Gap of a valence-bond solid of spins 3/2, 1 and 2

An infinite chain repeats the sites A, B, C, D, E, F, of spins 3/2, 1, 1, 3/2, 2, 2. H = Σhᵢ has P(5/2) on AB, 4P(2) on BC, P(5/2) on CD, P(5/2) + P(7/2) on DE, 2P(3) + 2P(4) on EF and P(5/2) + P(7/2) on FA, where P(J) projects two neighbours on total spin J. Bound the bulk gap Δ.

All bounds are rounded outwards (lower ones down, upper ones up). The percentage width comes from the printed bounds, as does the percentage after “at least”, which is rounded down.

The ground state Ω has n = 1, 1, 1, 2, 2, 2 spin-½ singlets on AB, BC, CD, DE, EF, FA, which caps J at 3/2, 1, 3/2, 3/2, 2, 3/2, and is unique by the AKLT argument. With x = Sᵢ·Sᵢ₊₁:
AB, CD: J = 1/2, 3/2, 5/2 has x = −5/2, −1, 3/2, so h = (2x + 5)(x + 1)/20
BC: J = 0, 1, 2 has x = −2, −1, 1, so h = 2(x + 2)(x + 1)/3
DE, FA: J = 1/2, 3/2, 5/2, 7/2 has x = −9/2, −3, −1/2, 3, so h = −(2x + 9)(x + 3)(x − 4)/90
EF: J = 0, 1, 2, 3, 4 has x = −6, −5, −3, 0, 4, so h = −(x + 6)(x + 5)(x + 3)(3x − 14)/630

Upper bounds. The single mode ΣuᵢSᵢᶻΩ is orthogonal to Ω. Sᵢᶻ raises a bond's total spin J by at most 1, so the bond costs K|uᵢ − uᵢ₊₁|², with K the product of the top J's probability, the mean squared matrix element and the first penalty. Correlations are ⟨SᵢᶻSⱼᶻ⟩ = (Sᵢ+1)(Sⱼ+1)/3 times −n/(n+2) for each bond between.
bond | J: probability | squared element | K | −n/(n+2)
AB | 1/2: 4/9, 3/2: 5/9 | 3/2 → 5/2: 3/10 | 1/6 | −1/3
BC | 0: 1/3, 1: 2/3 | 1 → 2: 5/18 | 20/27 | −1/3
CD | 1/2: 4/9, 3/2: 5/9 | 3/2 → 5/2: 3/10 | 1/6 | −1/3
DE | 1/2: 1/2, 3/2: 1/2 | 3/2 → 5/2: 7/10 | 7/20 | −1/2
EF | 0: 1/5, 1: 9/20, 2: 7/20 | 2 → 3: 4/5 | 14/25 | −1/2
FA | 1/2: 1/2, 3/2: 1/2 | 3/2 → 5/2: 7/10 | 7/20 | −1/2
For uᵢ = (−1)ⁱ a cell has energy 6302/675 and squared norm 3415/129, so Δ ≤ 0.353. Multiplying uᵢ by 6, 1, 1, 6, 2, 2 on A, B, C, D, E, F changes these to 49313/675 and 57152/215, so Δ ≤ 0.275. Optimizing a plane wave that alters Ω's matrix-product tensors on 1, 2, 3 sites (23, 85, 273 parameters, 0.2 s) gives Δ ≤ 0.272, 0.233, 0.230 at a phase per cell of 0. On 2 sites, waves with Sᶻ = 0, 1, 2 give 0.233, 0.233, 0.600.

On three sites the penalized spins of the two bonds overlap by 6j symbols. The lowest sectors of h₁ + h₂ with several states in which both bonds can be penalized:
sites | total spin | bond spins | overlaps | least nonzero level
ABC | 3/2 | 5/2 × 2 | [[√5/10]] | 5E² − 25E + 19 = 0, E = (25 − 7√5)/10
ABC | 5/2 | 5/2 × 2 | [[√30/10]] | 5E² − 25E + 14 = 0, E = (25 − √345)/10
CDE | 3/2 | 5/2 × 5/2 | [[3/10]] | 7/10
CDE | 5/2 | 5/2 × 5/2,7/2 | [[6√14/35,1/√35]] | (E − 1)(25E² − 50E + 14) = 0, E = (5 − √11)/5
CDE | 7/2 | 5/2 × 5/2,7/2 | [[3√105/35,2√70/35]] | 1
DEF | 3/2 | 5/2,7/2 × 3 | [[3√21/35], [√7/35]] | (E − 1)(25E² − 75E + 42) = 0, E = (15 − √57)/10
DEF | 5/2 | 5/2,7/2 × 3,4 | [[13√14/70,3√30/70], [3√42/70,√10/70]] | 875E⁴ − 5250E³ + 10295E² − 7260E + 1344 = 0, E = 0.2832
DEF | 7/2 | 5/2,7/2 × 3,4 | [[2√105/35,4/7], [√70/14,√6/14]] | (E − 3)(35E² − 105E + 66) = 0, E = 0.8964
BCD has the same least levels as ABC.
FAB has the same least levels as CDE.
EFA has the same least levels as DEF.
Over all sectors, listed or not, the nonzero levels are at least 0.6425 on ABC and BCD; 0.3366 on CDE and FAB; 0.2832 on DEF and EFA. As H² ≥ Σ(hᵢ + hᵢ₊₁)² − Σhᵢ², and h² is at most its largest weight times h, H² ≥ γH holds with γ, set by BC, equal to 0.6425 + 0.6425 − 4, which is not positive.

Lower bounds. Let εₘ be the least nonzero level of m consecutive terms with open ends. Terms more than 1 apart commute, so their products are ≥ 0, and ‖h‖ ≤ 4. Squaring the block and adding its translates, as Knabe did, then gives Δ ≥ (mεₘ − 4)/(m − 1), which no length below makes positive. More flexibly, a semidefinite program makes Σᵢⱼhᵢhⱼ/(m − |i − j|) − γΣhᵢ/m + Y⊗1 − 1⊗Y ≥ 0 on the block, where Y acts on the excited states of m − 1 terms, within each total spin. Over all translates Y cancels and only distant products are missing, so H² ≥ γH and Δ ≥ γ.
m | largest matrix | εₘ ≥ | its total spin and sites | unknowns in Y | γ | seconds
2 | 4 | 0.2832 | 5/2, DEF | 9 | fails (≈ −0.47) | 0.06
3 | 13 | 0.2684 | 3/2, CDEF | 98 | 0.140 | 0.3
4 | 36 | 0.2413 | 2, CDEFA | 998 | 0.218 | 0.9
5 | 101 | 0.2319 | 2, CDEFAB | – | not run | 0.2
6 | 415 | 0.2349 | 1, BCDEFAB | – | not run | 2

What mattered at m = 4. Each version of that inequality is limited by a worst block state (uncertified), whose products at distance 0, 1, … add up to about the best γ, in units of its energy. With Y = 0 it has 19, 31, 31, 19% of its energy on successive terms (averaged over degenerate states), whereas Y forces equal shares, on average over where the block starts.
version | % of its energy in the leading parts of h | products by distance | γ
Y = 0 | EF(3): 29, DE(5/2): 29, FA(5/2): 29, AB(5/2): 5, the rest: 8 | 1.304, −1.525, 0.196, 0.004 | none
no products beyond distance 1 | DE(5/2): 27, FA(5/2): 27, EF(3): 24, AB(5/2): 7, the rest: 15 | 1.301, −1.363 | none
full | DE(5/2): 28, FA(5/2): 28, EF(3): 20, AB(5/2): 10, the rest: 14 | 1.239, −1.159, 0.133, 0.005 | 0.218

So 0.218 ≤ Δ ≤ 0.230, a width of 5.2% of the upper bound. The bound from the best explicit u above is too high by at least 19%.